Closing an energy window from both sides: 11 electrons in 8 orbitals of the radical F[SiH]F with its Si–F3 bond stretched to 3.30 Å

The radical F₂HSi (SMILES F[SiH]F, with its heavy atoms numbered from the left), with its Si–F3 bond stretched from 1.61 to 3.30 Å. Bond lengths in Å: Si–H 1.44. We keep 11 electrons in 8 localized ROHF/def2-SVP orbitals of the doublet, and freeze the other 22. Filled in the mean field: 1 = p(F3), 2 = p(F1), 3 = p′(F1), 4 = σ(Si–H), 5 = sp(Si). Half filled: 6 = p′(F3). Empty: 7 = p(Si), 8 = σ*(Si–H).

H = Σ h_pq E_pq + ½ Σ (pq|rs)(E_pq E_rs − δ_qr E_ps), where E_pq = a_p†a_q + b_p†b_q, and a and b annihilate up and down electrons. Our bounds are for this finite model, defined by these rounded integrals, with h_pq = h_qp, (pq|rs) = (qp|rs) = (rs|pq) and all others zero. Repulsion integrals under 6 were replaced by their mean field. All energies are in millihartree.
h11 = −3617, h22 = −4377, h33 = −4397, h44 = −3112, h55 = −2974, h66 = −3638, h77 = −2910, h88 = −2592, h12 = −2, h15 = −6, h17 = 57, h23 = −16, h24 = 19, h25 = −21, h26 = 2, h27 = 231, h28 = −86, h34 = 26, h35 = −39, h36 = 2, h37 = −130, h38 = −156, h45 = −139, h46 = 29, h47 = 12, h48 = −150, h56 = −43, h57 = 94, h58 = −73, h67 = −33, h78 = 14
(11|11) = 918, (11|22) = 137, (11|33) = 137, (11|44) = 139, (11|55) = 175, (11|66) = 838, (11|77) = 172, (11|88) = 147, (22|22) = 838, (22|33) = 767, (22|44) = 236, (22|55) = 251, (22|66) = 137, (22|77) = 308, (22|88) = 280, (33|33) = 860, (33|44) = 236, (33|55) = 250, (33|66) = 136, (33|77) = 301, (33|88) = 282, (44|44) = 605, (44|55) = 289, (44|66) = 138, (44|77) = 318, (44|88) = 488, (55|55) = 449, (55|66) = 177, (55|77) = 360, (55|88) = 322, (66|66) = 944, (66|77) = 171, (66|88) = 147, (77|77) = 373, (77|88) = 329, (88|88) = 449
(16|16) = 46, (23|23) = 41, (27|27) = 30, (28|28) = 6, (37|37) = 11, (38|38) = 14, (45|45) = 10, (47|47) = 17, (48|48) = 110, (57|57) = 69, (58|58) = 35, (78|78) = 24
(11|15) = 8, (11|17) = −30, (11|27) = 6, (11|46) = −12, (11|47) = −6, (11|48) = 9, (11|56) = 32, (11|57) = −32, (11|67) = 16, (11|68) = 6, (11|78) = −6, (22|23) = 8, (22|27) = −112, (22|28) = 38, (22|37) = 51, (22|38) = 63, (22|48) = 34, (22|56) = −7, (33|23) = 8, (33|27) = −99, (33|28) = 34, (33|37) = 62, (33|38) = 74, (33|48) = 34, (33|56) = −6, (33|58) = −6, (44|27) = 14, (44|28) = −11, (44|34) = 10, (44|37) = −8, (44|38) = −20, (44|45) = 23, (44|46) = 8, (44|48) = −91, (44|56) = −9, (44|58) = 59, (44|68) = −6, (55|27) = 18, (55|37) = −10, (55|38) = −7, (55|48) = 45, (55|56) = −16, (55|58) = −16, (66|15) = 7, (66|17) = −27, (66|27) = 6, (66|46) = −14, (66|48) = 10, (66|56) = 37, (66|57) = −31, (66|58) = −6, (66|67) = 19, (66|68) = 7, (77|17) = 6, (77|27) = 11, (77|37) = −6, (77|45) = 15, (77|48) = 39, (77|56) = −10, (77|58) = 16, (88|27) = 9, (88|28) = −7, (88|38) = −13, (88|45) = 13, (88|46) = 6, (88|48) = −58, (88|56) = −10, (88|58) = 34
(23|37) = −7, (25|57) = 10, (27|28) = −9, (27|37) = −14, (27|38) = −15, (28|38) = 6, (34|48) = −9, (37|38) = 9, (38|48) = 6, (45|48) = 10, (45|58) = 14, (47|57) = 16, (47|78) = 17, (48|58) = −9, (57|78) = 21

We want a narrow window on the energy E of the lowest doublet. Is the lower bound or the trial state more at fault? The variational 2-RDM (two-electron reduced density matrix) lower bound, or bootstrap, is a semidefinite program. Its unknowns are the one- and two-body moments (expectation values), and it minimizes ⟨H⟩ under conditions that the true state meets. The moments that it finds, the minimizer, need not be those of any state. They can be taken real, and averaged over spin rotations. For an open shell, averaging over rotations makes the program smaller but the bound weaker. We start with the sum rules ⟨N⟩ = 11, ⟨E_pq N⟩ = 11⟨E_pq⟩ and ⟨S²⟩ = ¾, and with ⟨O†O⟩ ≥ 0 for every O that removes two electrons (the P condition), adds two (Q) or moves one (G). At each step we try further conditions, going on to larger ones, up to a limit, if none gains much. We shortlist them by their results, and from that list keep the cheapest that gains at least three quarters as much as the best. We then try some larger trial states, and take the smallest that would gain more than that condition did. As if full CI were out of reach, we allow at most 856 coefficients.

For orbital 1, say, α1 = a1†a1, β1 = b1†b1, α1′ = 1 − α1, n1 = E11, m1 = 2 − n1, q1 = n1 − 1, S1 is its spin, and z1, s1 and d1 project on zero, single and double occupation. A configuration lists the number of electrons in each orbital. The upper bound comes from a cheap configuration-interaction (CI) trial state, here CI in the configurations 22222100, 22220120, 22202102, 22211120, 22220102 and 20222120, at −23769.750. Its main configurations, with their weights rounded down, are 22222100 97.4%, 22220120 1.7%, 22202102 0.63%, 22220102 0.04%, 20222120 0.03%. We start from the minimizer's likeliest configuration, and add others, now and later, in order of their gains in perturbation theory. Numbers are computed in floating point unless they are called proved. Proved bounds are rounded outwards. Unproved energies and gains can be off by 1 in their last digit, as we round them so that they add up. Working uses the printed numbers, an expectation value given without working uses the unrounded moments, and a 0 may be a small number rounded.

Step 1. P, Q and G give −23774.664, which leaves a gap of 4.914. We show a few of the moments, rounded, in units of 10⁻⁴. We mostly pick ones that differ a lot from the trial state's, or that a test below depends on.
moment | meaning | trial state | minimizer
d8 | σ*(Si–H) doubly occupied | 69 | 100
q6 | excess electrons in p′(F3) | 0 | 765
s6 | p′(F3) singly occupied | 10000 | 9234
m4m5 | holes in σ(Si–H) times holes in sp(Si) | 0 | 138
S6·S8 | spin correlation of p′(F3) and σ*(Si–H) | 0 | 18
E54 | an electron from σ(Si–H) to sp(Si) | −11 | 91
E84² | a pair from σ(Si–H) to σ*(Si–H) | −1579 | −1853
Against the trial state, the minimizer changes the terms of H that move no electrons by +10.80. Among the others, it saves most on moving a pair from σ(Si–H) to σ*(Si–H) (−3.01), then an electron from σ(Si–H) to sp(Si) (−2.14), then a pair from sp(Si) to p(Si) (−1.55).

Erdahl's T1 condition is ⟨O†O + OO†⟩ ≥ 0 for any sum O of products of three annihilators. The three-body terms cancel. T2 is like T1, but for products of a creator followed by two annihilators. The negative eigenvalues of the whole T1 matrix, over spin orbitals, add up to −1014 in those units, with most weight on products of the orbitals 157 (16%), 567 (14%), 468 (13%) and 478 (8%). Those of T2 add up to −5117, led by 5†48 (4%), 7†17 (4%), 7†48 (4%) and 7†57 (4%).

To find the numbered tests, we scan thousands of simple inequalities at the minimizer, and pick a few that it breaks, favouring short ones with a large estimated gain.

(1) This tests the amplitude for moving an electron from σ(Si–H) to sp(Si) with the T2 operators u = b5†a4a8, v = b5†a5a8 and w = b4†a5a8, writing (u,v) for ⟨u†v + vu†⟩.
(u,u) = ⟨α4β5′α8 + α4′β5α8′⟩ = ⟨α4′ − α4′β5′ − α4′α8 + β5′α8⟩ = 102 − 36 − 95 + 40 = 11
(v,v) = ⟨α5β5′α8 + α5′β5α8′⟩ = ⟨α5′ − α5′β5′ − α5′α8 + β5′α8⟩ = 271 − 225 − 40 + 40 = 46
(w,w) = ⟨β4′α5α8 + β4α5′α8′⟩ = ⟨α5′ − β4′α5′ + β4′α8 − α5′α8⟩ = 271 − 36 + 95 − 40 = 290
(u,v) = ⟨−a5†a4 + a5†a4β5′ + a5†a4α8⟩ = −46 + 1 + 10 = −35
(u,w) = ⟨−a5†b5†b4a4⟩ = −60
(v,w) = ⟨b5†b4α5′ − b5†b4α8⟩ = 1 − 10 = −9
For O = 5u + 3v + w, (O,O) = 25(11) + 9(46) + 290 + 30(−35) + 10(−60) + 6(−9) = −725, which is impossible. The trial state gives 155.

(2) X = α6 + β8 − α8 takes integer values, so X(X − 1) ≥ 0.
⟨½X(X − 1)⟩ = ⟨α8 − α6α8 + α6β8 − α8β8⟩ = 101 − 76 + 65 − 100 = −10, which is impossible. The trial state gives 0.

T2′ extends T2 by letting each of its two squares add its own single annihilators, on any of the same orbitals, to O. Braces limit O to some orbitals. Three sets in braces give the orbitals for each of O's three factors.
A condition's cost is its number of Lagrange multipliers: one for an equation or inequality, and r(r + 1)/2 for each spin block with r rows, which makes 6304 for P, Q and G. Its least eigenvalue is that of its matrix at the current minimizer, in the moments' units, with a row for each distinct product of operators. Its gain is the rise in the bound when we add it and solve again.
To search for good orbitals for a type of condition, we estimate the gains of many choices, solve with up to three of the most promising, and list the best. Other candidates may just take the orbitals of a numbered test. In all we solve with 12 conditions, and list 8.
condition | cost | least eigenvalue | gain
(2) alone | 1 | – | 0.006
(1) with any coefficients | 6 | −21 | 0.190
T2 on {4,5}†{8}{4,5} | 46 | −22 | 0.240
(2) for every choice of orbitals | 56 | – | 0.008
T2′ on {4,5} | 81 | −14 | 0.122
T2′ on {4,5,8}†{8}{4,5} | 192 | −23 | 0.438
T1 on {4,5,7,8} | 220 | −28 | 0.773
T1 on {4,7,8}{4,7,8}{3,4,5,6} | 616 | −32 | 0.610
We keep T1 on {4,5,7,8}, and the gap falls to 4.141.

We can also lower the upper bound. The trial state has 7 coefficients, one for each spin-adapted configuration, and we try some with more.
trial state | coefficients | fall in energy
the same CI with 22211102 and 21122111 added | 14 | 1.107
CI with a fixed number of electrons in each group of orbitals (3 in {1,6}, 2 in {2}, 2 in {3}, 2 in {4,8}, 2 in {5,7}) | 34 | −0.973
CI with at most one singly occupied orbital | 168 | 0.672
multireference CISD (up to two electrons moved from 22222100, 22220120 or 22202102) | 459 | 2.672
We move to the same CI with 22211102 and 21122111 added, at −23770.857, and the gap falls to 3.034.

Step 2.
moment | meaning | trial state | minimizer
q6 | excess electrons in p′(F3) | 0 | 584
s6 | p′(F3) singly occupied | 10000 | 9415
S4·S6 | spin correlation of σ(Si–H) and p′(F3) | 0 | 21
E54 | an electron from σ(Si–H) to sp(Si) | 23 | 80
E84² | a pair from σ(Si–H) to σ*(Si–H) | −1626 | −1765

The negative eigenvalues of T1 add up to −702, led by 567 (19%), 157 (18%), 468 (15%) and 148 (9%). Those of T2 add up to −3918, led by 7†17 (5%), 7†57 (4%), 1†57 (4%) and 7†67 (4%).

(3) This tests the amplitude for moving an electron from σ(Si–H) to sp(Si) with the T2 operators u = b4†a4a5 and v = b5†a4a5.
(u,u) = ⟨α4β4′α5 + α4′β4α5′⟩ = ⟨β4′ − α4′β4′ + α4′α5′ − β4′α5′⟩ = 89 − 82 + 12 − 17 = 2
(v,v) = ⟨α4α5β5′ + α4′α5′β5⟩ = ⟨β5′ + α4′α5′ − α4′β5′ − α5′β5′⟩ = 248 + 12 − 17 − 215 = 28
(u,v) = ⟨−b5†b4 + b5†b4α4′ + b5†b4α5′⟩ = −40 + 13 + (−2) = −29
For O = u + v, (O,O) = 2 + 28 + 2(−29) = −28, which is impossible. The trial state gives 0.

(4) The spin of p′(F3) can couple to σ(Si–H) only while that holds one electron, and S4·S6 is −¾ in a singlet and ¼ in a triplet. So S4·S6 ≤ ¼ s4.
⟨¼ s4 − S4·S6⟩ = ¼(13) − 21 = −17.75, which is impossible. The trial state gives 1.5.

We can ask that a few orbitals have a positive reduced density matrix, with only the electron numbers and spins that the other orbitals can complete. Its higher moments are new unknowns, shared with any other condition on those orbitals. A density matrix has a row for each allowed state. Higher moments are chosen to make the least eigenvalue as large as possible, even where kept conditions share them.
We solve with 10 conditions, and list 7.
condition | cost | least eigenvalue | gain
(3) for every choice of orbitals | 28 | – | 0.203
(4) for every choice of orbitals | 56 | – | 0.010
T2′ on {4,5} | 81 | −17 | 0.274
T1 on {1,5,6,7} | 220 | −32 | 0.032
density matrices of {2,4,5}, {4,5,7} and {4,5,8} | 312 | −1.3 | 0.553
T1 on {4,7,8}{4,7,8}{3,4,5,6} | 616 | −29 | 0.051
T1 on {7,8}{4,5,7}{1,4,5,6,7} | 808 | −40 | 0.128
The last addition has raised the gain of T2′ on {4,5} from 0.122 to 0.274. We keep the density matrices of {2,4,5}, {4,5,7} and {4,5,8}, and the gap falls to 2.481.

trial state | coefficients | fall in energy
the same CI with 22200122 and 21122120 added | 17 | 0.508
CISD (up to two electrons moved from 22222100) | 208 | 1.209
multireference CISD (up to two electrons moved from 22222100, 22220120 or 22202102) | 459 | 1.565
CI with at most three singly occupied orbitals | 728 | 1.113
We move to CISD (up to two electrons moved from 22222100), at −23772.066, and the gap falls to 1.272.

Step 3.
moment | meaning | trial state | minimizer
q6 | excess electrons in p′(F3) | 1 | 486
s6 | p′(F3) singly occupied | 9998 | 9513
z5 | sp(Si) empty | 193 | 219
q6n8 | excess electrons in p′(F3) times electrons in σ*(Si–H) | 0 | 59
E75² | a pair from sp(Si) to p(Si) | −2698 | −2870
Against the trial state, the minimizer changes the terms of H that move no electrons by +3.95. Among the others, it saves most on moving a pair from sp(Si) to p(Si) (−1.19), then a pair from σ(Si–H) to σ*(Si–H) (−0.92).

The negative eigenvalues of T1 add up to −563, led by 567 (28%), 468 (13%), 157 (12%) and 148 (9%). Those of T2 add up to −3302, led by 5†17 (5%), 7†57 (5%), 5†57 (4%) and 5†56 (4%).

(5) The spin of sp(Si) can't pair fully with σ(Si–H) and p′(F3) at once. They have spin j ≤ 1, and its product with a spin ½ is at least −(j + 1)/2. So S5·(S4 + S6) ≥ −s5.
⟨s5 + S4·S5 + S5·S6⟩ = 25 + (−6) + (−51) = −32, which is impossible. The trial state gives 6.

(6) X = α4′ + α6 − α8 takes integer values, so X(X − 1) ≥ 0.
⟨½X(X − 1)⟩ = ⟨α8 + α4′α6 − α4′α8 − α6α8⟩ = 91 + 40 − 79 − 66 = −14, which is impossible. The trial state gives 7.

We solve with 15 conditions, and list 9. From a long list like this one we also drop some at random, but never the best of all.
condition | cost | least eigenvalue | gain
T2′ on {5,6} | 81 | −25 | 0.007
T2′ on {4,5} | 81 | 0.90 | 0.000
density matrix of {4,5,6} | 104 | −3.2 | 0.022
(6) for every choice of orbitals | 168 | – | 0.010
(5) for every choice of orbitals | 168 | – | 0.008
density matrices of {1,5,7}, {1,7,8}, {4,6,8} and {5,6,7} | 416 | −8.6 | 0.270
density matrices of {1,5,7,8} and {4,6,7,8} | 1694 | −3.3 | 0.410
T2′ on {1,6,7,8}†{7,8}{1,5,6} | 2011 | −43 | 0.157
T1 on {1,4,5,6,7,8} | 2695 | −49 | 0.136
The last addition has cut the gain of T2′ on {4,5} from 0.274 to 0.000. We keep the density matrices of {1,5,7,8} and {4,6,7,8}, and the gap falls to 0.862.

trial state | coefficients | fall in energy
the same CI with 22200122, 20122121 and 22210121 added | 213 | 0.331
multireference CISD (up to two electrons moved from 22222100 or 22220120) | 336 | 0.324
multireference CISD (up to two electrons moved from 22222100, 22220120 or 22202102) | 459 | 0.356
CISDT (up to three electrons moved from 22222100) | 608 | 0.103
The condition gained more, so the trial state stays.

Step 4. The unit is now 10⁻⁵.
moment | meaning | trial state | minimizer
q6 | excess electrons in p′(F3) | 8 | 1602
s6 | p′(F3) singly occupied | 99983 | 98376
m4n8 | holes in σ(Si–H) times electrons in σ*(Si–H) | 2875 | 3086
m5n8 | holes in sp(Si) times electrons in σ*(Si–H) | 369 | 528
E75² | a pair from sp(Si) to p(Si) | −26980 | −28071

The negative eigenvalues of T1 add up to −1266, led by 567 (15%), 468 (15%), 458 (12%) and 578 (10%). Those of T2 add up to −8786, led by 6†57 (6%), 7†67 (5%), 5†57 (5%) and 5†56 (5%).

(7) X = α3′ + α4′ + α5′ − α8 takes integer values, so X(X − 1) ≥ 0.
⟨½X(X − 1)⟩ = ⟨α8 + α3′α4′ + α3′α5′ − α3′α8 + α4′α5′ − α4′α8 − α5′α8⟩ = 890 + 12 + 16 − 51 + 24 − 773 − 136 = −18, which is impossible. The trial state gives 3.7. Mixing in 18/21.7 ≈ 83% of the trial state would repair it, so alone it can close at most that much of the gap.

We solve with 15 conditions, and list 9.
condition | cost | least eigenvalue | gain
(7) alone | 1 | – | 0.011
density matrices of {1,5,7}, {1,7,8}, {4,6,8} and {5,6,7} | 416 | −13 | 0.036
T1 on {2,3,5}{4,5,8}{3,4,5,8} | 616 | −18 | 0.024
T2′ on {1,5,6,7}†{5,6}{5,6,7} | 898 | −171 | 0.018
T2′ on {1,4,5,6,7,8}†{4,5,6,7}{4,5,6,7} | 6552 | −269 | 0.047
T1 on {2,3,4,5,6,7,8} | 6958 | −123 | 0.131
T1 on {4,5,7}{2,4,5,6,7,8}{1,2,3,5,6,7,8} | 7732 | −146 | 0.084
T2 on {1,4,5,6,8}†{5,6,7,8}{1,4,5,6,7,8} | 15365 | −259 | 0.062
all of T1 | 15792 | −152 | 0.145
We keep T1 on {2,3,4,5,6,7,8}, and the gap falls to 0.731.

trial state | coefficients | fall in energy
the same CI with 22200122, 20122121 and 22210121 added | 213 | 0.331
the same CI with 22200122, 20122121, 22210121, 22120121, 21022112, 20202122, 21022121 and 22201121 added | 222 | 0.370
multireference CISD (up to two electrons moved from 22222100 or 22220120) | 336 | 0.324
CISDT (up to three electrons moved from 22222100) | 608 | 0.103
We move to the same CI with 22200122, 20122121 and 22210121 added, at −23772.397, and the gap falls to 0.400.

We stop here, at our limit of four steps.

These four additions cost 9184. Leaving out each addition in turn would lose 0.000, 0.222, 0.300 and 0.131. So T1 on {4,5,7,8} could now be dropped. For comparison, with the last trial state, P, Q and G would leave 0.871 with all of T1 at a cost of 15792, or 0.095 with all of T2′ at a cost of 164856.

For the member of the multiplet with Sz = S, which S₊ annihilates, instead of the average over rotations, P, Q and G alone would cost 18200 and leave an energy gap of 1.882.

For the conditions that we kept, the Lagrange multipliers write H as a constant plus terms with nonnegative expectation values (a sum-of-squares certificate, too long to print). Rounding them and the trial state, checking in exact arithmetic and rounding the result outwards proves −23772.798 ≤ E ≤ −23772.396.
Evaluating the certificate in the trial state shows where the remaining gap is, rounded so as to add up: 0.013 in P, 0.080 in Q, 0.153 in G, 0.031 in the density matrices of {2,4,5}, {4,5,7} and {4,5,8}, 0.051 in the density matrices of {1,5,7,8} and {4,6,7,8} and 0.072 in T1 on {2,3,4,5,6,7,8}. The other condition has under 0.001. Full CI, which is affordable here, gives −23772.480, so 0.083 of the gap is the trial state's own error.